Building Bazley's bound for ¹A₁, ³A₁ and ³E in He₂H₃⁵⁺ (centred tetrahedron, R = 1.5 bohr)

Two electrons move in the continuum around fixed nuclei: He(2), H(1), H(2) and H(3) form a regular tetrahedron, at a distance R from He(1) at its centre, where R = 1.5. In atomic units Ĥ = h₁ + h₂ + 1/r₁₂, with h = −∇²/2 − 2/r_He(1) − 2/r_He(2) − 1/r_H(1) − 1/r_H(2) − 1/r_H(3). Energies omit the nuclear repulsion, 3·2/1.5 + 4/1.5 + 3·1/2.4495 + 3·2/2.4495 ≈ 10.341. The point group is C3v, with He(1) at (0, 0, 0.21), He(2) at (0, 0, −1.29) and H(1) at (1.41, 0, 0.71) and the others placed by symmetry. In each of the sectors ¹A₁ (totally symmetric), ³A₁ and ³E (transforming like x), the levels are E₀ ≤ E₁ ≤ …, with each multiplet counted once. Which configurations carry the lower bound on E₀?

Bounds are rounded outwards (lower ones down, upper ones up). Gaps and percentages come from the printed numbers.

The states of h below −1.19 are counted by the eigenvalues above 1 of its Birman–Schwinger kernel. Expanding that in 1925 Sturmians, with a bound on the rest, shows that eigenvalue number 28 is at most 0.975, so there are only 27: 10×a₁ + 8×e + a₂. Gaussian orbitals |i⟩ approximate those, and 2×a₁ + e more, marked °, allow for correlation. Bounds on their residuals prove h ≥ Σ eᵢ|i⟩⟨i| − 1.19(1 − P), where P projects on all 31. These are the main ones used below, with their radius about the centre of charge, their mean inverse distance from each kind of centre (which shows where they sit) and their e:

orbital | √⟨r²⟩ | ⟨1/r_He(1)⟩ | ⟨1/r_He(2)⟩ | ⟨1/r_H(1)⟩ | e
1a₁ | 0.889 | 1.88 | 0.88 | 0.63 | −5.401
2a₁ | 1.39 | 0.95 | 1.85 | 0.48 | −4.322
1e | 1.57 | 0.80 | 0.53 | 0.70 | −3.328
3a₁ | 1.83 | 0.95 | 0.49 | 0.67 | −2.985
4a₁ | 1.8 | 0.72 | 0.70 | 0.53 | −2.499
2e | 2.0 | 0.58 | 0.63 | 0.55 | −2.397
3e | 2.2 | 0.56 | 0.47 | 0.50 | −2.149
5a₁ | 2.7 | 0.50 | 0.68 | 0.35 | −2.026
4e | 2.9 | 0.51 | 0.39 | 0.41 | −1.809
6a₁ | 2.9 | 0.46 | 0.42 | 0.47 | −1.721
7a₁ | 3.1 | 0.52 | 0.39 | 0.40 | −1.580
11a₁° | 2.6 | 1.10 | 0.81 | 0.55 | −0.893

Without repulsion a configuration has its bare energy, the sum of its e. A state with an electron outside P is only known to lie above −5.401 − 1.19 = −6.591, a ceiling on every bound from these orbitals. Bazley's projection restores part of the repulsion: by Cauchy–Schwarz, 1/r₁₂ is at least the operator that is (Q r₁₂ Q)⁻¹ on a set Q of configurations and 0 elsewhere, so that replacement lowers every level. A bound is set either by an eigenvalue of the matrix inside Q or by something left outside. Q starts from the lowest configuration. Each later step adds the lowest one outside if that holds the bound down, and otherwise the one that gains most at that step. The first few give a certificate: with their bare energies D on a diagonal and a rounded matrix M ≥ Q r₁₂ Q, completing squares in D + M⁻¹ − x leaves as many negative ones as there are eigenvalues below x. That is done with the exact M⁻¹ and shown rounded, without terms under 0.0005, and rounding M and x can leave it a little below the table's row for the same configurations. The conclusions use each table's last row, and not these short certificates.

¹A₁ has 12·13/2 (a₁⊗a₁) + 9·10/2 (e⊗e) + 1·2/2 (a₂⊗a₂) = 124 configurations. From above, 128 correlated Gaussians give −9.7454, which leaves 1.0566 to recover from bare (1a₁)².

added to Q | its bare energy | bound set by | E₀ ≥ | recovered
(1a₁)² | −5.401 − 5.401 = −10.802 | Q's matrix | −9.920 | 83.5%
1a₁ 3a₁ | −5.401 − 2.985 = −8.386 | Q's matrix | −9.882 | 87.1%
(2a₁)² | −4.322 − 4.322 = −8.644 | Q's matrix | −9.865 | 88.7%
(1e)² | −3.328 − 3.328 = −6.656 | Q's matrix | −9.859 | 89.2%
1a₁ 7a₁ | −5.401 − 1.580 = −6.981 | Q's matrix | −9.855 | 89.6%
1a₁ 11a₁° | −5.401 − 0.893 = −6.294 | Q's matrix | −9.851 | 90.0%
(3a₁)² | −2.985 − 2.985 = −5.970 | Q's matrix | −9.848 | 90.3%
all 124 |  | Q's matrix | −9.815 | 93.4%

For the first three, with x = −9.867:

rows of M | rows of M⁻¹, to four decimals | diagonal of D + M⁻¹ − x
1.134  −0.341  −0.228 | 0.9600  0.1655  0.1416 | 0.0250
−0.341  1.840  0.162 | 0.1655  0.5778  −0.0412 | 2.0588
−0.228  0.162  1.357 | 0.1416  −0.0412  0.7656 | 1.9886

The quadratic form is about 2.059(v₂ + 0.080v₁ − 0.020v₃)² + 1.988(v₃ + 0.073v₁)² + 0.0012v₁². Outside Q nothing is below 1a₁ 2a₁ at −9.723, so E₀ ≥ −9.867, against the table's −9.865.

³A₁ has 12·11/2 (a₁⊗a₁) + 9·8/2 (e⊗e) = 102 configurations. From above, 128 correlated Gaussians give −9.0855, which leaves 0.6375 to recover from bare 1a₁ 2a₁.

added to Q | its bare energy | bound set by | E₀ ≥ | recovered
1a₁ 2a₁ | −5.401 − 4.322 = −9.723 | Q's matrix | −9.148 | 90.2%
2a₁ 3a₁ | −4.322 − 2.985 = −7.307 | Q's matrix | −9.135 | 92.2%
1a₁ 5a₁ | −5.401 − 2.026 = −7.427 | Q's matrix | −9.129 | 93.2%
2a₁ 4a₁ | −4.322 − 2.499 = −6.821 | Q's matrix | −9.126 | 93.6%
2a₁ 5a₁ | −4.322 − 2.026 = −6.348 | Q's matrix | −9.124 | 94.0%
2a₁ 6a₁ | −4.322 − 1.721 = −6.043 | Q's matrix | −9.122 | 94.3%
2a₁ 11a₁° | −4.322 − 0.893 = −5.215 | Q's matrix | −9.120 | 94.6%
all 102 |  | Q's matrix | −9.108 | 96.5%

For the first three, with x = −9.13:

rows of M | rows of M⁻¹, to four decimals | diagonal of D + M⁻¹ − x
1.738  −0.336  −0.246 | 0.5982  0.0797  0.0520 | 0.0052
−0.336  2.442  0.121 | 0.0797  0.4211  −0.0119 | 2.2441
−0.246  0.121  2.643 | 0.0520  −0.0119  0.3837 | 2.0867

The quadratic form is about 2.244(v₂ + 0.036v₁ − 0.005v₃)² + 2.087(v₃ + 0.025v₁)² + 0.0010v₁². Outside Q nothing is below 1a₁ 3a₁ at −8.386, so E₀ ≥ −9.13, against the table's −9.129.

³E has 12·9 (a₁⊗e) + 9·8/2 (e⊗e) + 9·1 (e⊗a₂) = 153 configurations. From above, 128 correlated Gaussians give −8.1059, which leaves 0.6231 to recover from bare 1a₁ 1e.

added to Q | its bare energy | bound set by | E₀ ≥ | recovered
1a₁ 1e | −5.401 − 3.328 = −8.729 | Q's matrix | −8.171 | 89.6%
1a₁ 4e | −5.401 − 1.809 = −7.210 | Q's matrix | −8.161 | 91.2%
1e 3a₁ | −3.328 − 2.985 = −6.313 | Q's matrix | −8.151 | 92.8%
2a₁ 2e | −4.322 − 2.397 = −6.719 | Q's matrix | −8.149 | 93.1%
1e 3e | −3.328 − 2.149 = −5.477 | Q's matrix | −8.147 | 93.4%
3a₁ 4e | −2.985 − 1.809 = −4.794 | Q's matrix | −8.145 | 93.7%
2a₁ 1e | −4.322 − 3.328 = −7.650 | Q's matrix | −8.144 | 93.9%
all 153 |  | Q's matrix | −8.132 | 95.8%

For the first three, with x = −8.152:

rows of M | rows of M⁻¹, to four decimals | diagonal of D + M⁻¹ − x
1.792  −0.362  −0.294 | 0.5844  0.0736  0.0703 | 0.0074
−0.362  2.823  0.055 | 0.0736  0.3637  0.0007 | 1.3057
−0.294  0.055  2.385 | 0.0703  0.0007  0.4279 | 2.2669

The quadratic form is about 2.267(v₃ + 0.031v₁)² + 1.306(v₂ + 0.056v₁)² + 0.0011v₁². Outside Q nothing is below 1a₁ 2e at −7.798, so E₀ ≥ −8.152, against the table's −8.151.

Taking out of the full Q every configuration with an orbital of one symmetry lowers the bounds by:

orbitals | ¹A₁ | ³A₁ | ³E
a₁ | 0.987 (to bare (1a₁)²) | 0.615 (to bare 1a₁ 2a₁) | 0.597 (to bare 1a₁ 1e)
e | 0.017 | 0.003 | 0.597 (to bare 1a₁ 1e)
a₂ | under 0.001 | unused | under 0.001

The full bounds took 22 s. In the vector that attains each (uncertified), the slack comes from the projected repulsion and from replacing h by e. Those two parts reach from the unrounded bound up to that vector's own true energy, and so need not add up to the gap to the Gaussians' upper bound. That gap is also given relative to the ionization energy (the ion's ground energy, from a separate trial function, less this level's upper bound: −5.398 + 9.745 = 4.347 for ¹A₁, −5.398 + 9.085 = 3.687 for ³A₁, −5.398 + 8.105 = 2.707 for ³E).

sector | leading weights | true − projected repulsion | ⟨h₁ + h₂⟩ − bare | gap
¹A₁ | (1a₁)² 0.959, 1a₁ 2a₁ 0.021, 1a₁ 3a₁ 0.010 | 0.9956 − 0.9147 = 0.0809 | 0.0059 | 0.0696 (1.6%)
³A₁ | 1a₁ 2a₁ 0.996, 2a₁ 3a₁ 0.0018, 1a₁ 5a₁ 0.00090 | 0.6232 − 0.6048 = 0.0184 | 0.0062 | 0.0225 (0.61%)
³E | 1a₁ 1e 0.991, 1a₁ 4e 0.0036, 2a₁ 1e 0.0017 | 0.6095 − 0.5825 = 0.0270 | 0.0047 | 0.0261 (0.96%)